An acceptor in a spherical valence band without spin–orbit coupling in an exchange field

The Luttinger parameters are γ₁ = 1 and γ₂ = γ₃ = 0.3. With spin-1 matrices J, in effective atomic units, H = 1.1p² − 0.9(p·J)² − 0.05J_z − 1/r. Enclose E, the lowest level with F_z = L_z + J_z = 0 and even parity, in the 3D continuum.

Bounds are rounded outwards (lower ones down, upper ones up). Gaps and percentages come from the printed numbers.

The bands' inverse masses are 0.4 and 2.2. At p = 0 the states J_z = 1, 0, −1 have energies −0.05, 0 and 0.05, so the lowest edge is E₀ = −0.05. The kinetic energy is ½p·Gp for a 9×9 matrix G, whose symmetric choice has eigenvalues −0.5 (×3), 1.3 (×5) and 4. The momenta commute, so 0.9iε_abc J_c can be added to G_ab for free, which makes them 0.4 (×8) and 5.8.

The kinetic energy is at least 0.2p², and the sector's lowest Coulomb level has n = 1, so E ≥ −1/(2·0.4·1²) − 0.05 ≥ −1.3000. From above, the trial function e^(−λr) with nℓ, m, spin = 1s, 0, 0 has ⟨H⟩ = 0.5λ² − λ, and λ = 1 gives E ≤ −0.5.

To prove E ≥ ε, show that H − ε has no negative eigenvalue. For a share t of the kinetic energy, write H − ε = [t(p² + λ²)/2 − 1/r] + W. The bracket is diagonal in the Sturmians, which are Coulomb functions with the common exponent λ and ⟨1/r⟩ = 1. Its entries are tλn − 1, with n = radial nodes + ℓ + 1, so only the first few are negative. W is a sum of squares ‖Xψ‖². Projecting each Xψ on a few Sturmians can only lower it, and leaves a finite matrix (Bazley–Fox).

Take t = 0.39, λ = 2.2 and ε = −0.9939, so that W = ½p·(G − 0.39)p + diag(0.0001, 0.0501, 0.1001). Drop the last term, which is positive. Let c₁ to c₁₀ be ψ's coefficients on (nℓ, m, spin) = (1s, 0, 0), (2s, 0, 0), (3s, 0, 0), (3d, 1, −1), (3d, 0, 0), (3d, −1, 1), (4s, 0, 0), (4d, 1, −1), (4d, 0, 0), (4d, −1, 1). The bracket is nonnegative on all others, and on these it gives
  −0.142c₁² + 0.716c₂² + 1.574c₃² + 1.574c₄² + 1.574c₅² + 1.574c₆² + 2.432c₇² + 2.432c₈² + 2.432c₉² + 2.432c₁₀².
Projected on n ≤ 3, the term in p·(G − t)p adds
  0.6039(c₁ + (√2/3)c₂ − (√3/3)c₃ + (60√2/61)c₄ − (40√6/61)c₅ + (60√2/61)c₆ − (1/3)c₇ + (20√3/61)c₈ − (40/61)c₉ + (20√3/61)c₁₀)²
  + 0.6710(c₂ − (√2/2)c₇ + (30√6/61)c₈ − (60√2/61)c₉ + (30√6/61)c₁₀)²
  + 0.03268(c₄ − 0.6882c₅ + 0.5960c₆ + (√6/6)c₈ − 0.2810c₉ + 0.2433c₁₀)²
  + 0.02369(c₅ − 0.3835c₆ + (√6/6)c₉ − 0.1566c₁₀)²
  + 0.01758(c₆ + (√6/6)c₁₀)²
  + 0.02723(c₈ − 0.6882c₉ + 0.5960c₁₀)²
  + 0.01974(c₉ − 0.3835c₁₀)²
  + 0.01465(c₁₀)².
The sum has the diagonal 0.462, 1.52, 1.78, 2.78, 3.17, 2.78, 2.83, 3.63, 4.03, 3.63. Eliminating c₁₀ down to c₁ gives the pivots 3.63, 3.51, 3.00, 2.59, 2.65, 2.43, 2.00, 1.63, 0.999, 0.025. With no negative pivots, E ≥ −0.9939.

Now every square is projected on n ≤ N + 1 and ℓ ≤ max ℓ + 1. The upper bound is Rayleigh–Ritz's on n ≤ N, with its own λ, and both are checked in interval arithmetic.
N | max ℓ | functions | λ | t | lower | upper | gap/binding | seconds, given λ
1 | 0 | 1 | 2.1 | 0.39 | −0.922 | −0.50 | 0.51 | 0.09
2 | 1 | 2 | 2 | 0.398 | −0.901 | −0.50 | 0.49 | 0.07
3 | 2 | 6 | 2 | 0.398 | −0.882 | −0.846 | 0.044 | 0.08
5 | 4 | 17 | 2 | 0.398 | −0.8753 | −0.8662 | 0.011 | 0.1
7 | 5 | 31 | 2 | 0.398 | −0.8731 | −0.8698 | 0.0040 | 0.1
10 | 6 | 64 | 2 | 0.398 | −0.87196 | −0.87061 | 0.0016 | 0.1
14 | 7 | 104 | 2 | 0.398 | −0.87147 | −0.87100 | 5.7e-4 | 0.2
20 | 8 | 200 | 2 | 0.39 | −0.87126 | −0.871081 | 2.2e-4 | 0.3
28 | 10 | 358 | 2 | 0.398 | −0.871155 | −0.871094 | 7.4e-5 | 0.7
40 | 13 | 634 | 2 | 0.398 | −0.871119 | −0.871097 | 2.7e-5 | 2
The binding energy obeys 0.821097 ≤ E₀ − E ≤ 0.821119, and relative gaps use its lower end. The earlier lower bounds fall short of the best upper one by 52% (heaviest mass) and 15% (the worked projection).

Keeping only the lowest angular momenta, at N = 20 and the same λ, with t searched afresh:
max ℓ | its weight in ψ at N = 40 (uncertified) | lower | upper
0 | 0.8508 | −0.886 | −0.49
2 | 0.1491 | −0.87124 | −0.871081
4 | 3.1e-8 | −0.87124 | −0.871081
6 | <1e-12 | −0.87124 | −0.871081

The best Ritz function's moments (uncertified), with the first trial's in brackets, are ⟨1/r⟩ ≈ 1.74 (1.00), ⟨r⟩ ≈ 0.922 (1.50), ⟨p²⟩ ≈ 3.93 (1.00), ⟨J_z⟩ ≈ 0.00926 (0) and ⟨J_z²⟩ ≈ 0.0897 (0).

Other levels, bounded the same way:
sector | level | lower | upper | level − E ≥ | ≤
F_z = 1, even | 1 | −0.91020 | −0.91013 | −0.03911 | −0.03901
F_z = 1, odd | 1 | −0.34186 | −0.34184 | 0.52923 | 0.52928
F_z = 0, odd | 1 | −0.32075 | −0.32073 | 0.55034 | 0.55039

The sector's lowest level of H + gJ_z is concave in g, and its slope is the mean ⟨J_z⟩. So the chords between lower bounds at ±g and E ≤ −0.871097 enclose that mean.
g | lower at g | lower at −g | mean ≥ | ≤
0.01 | −0.871036 | −0.871223 | 0.0061 | 0.0126
0.002 | −0.871101 | −0.871140 | −0.002 | 0.022
0.0002 | −0.871117 | −0.871123 | −0.10 | 0.13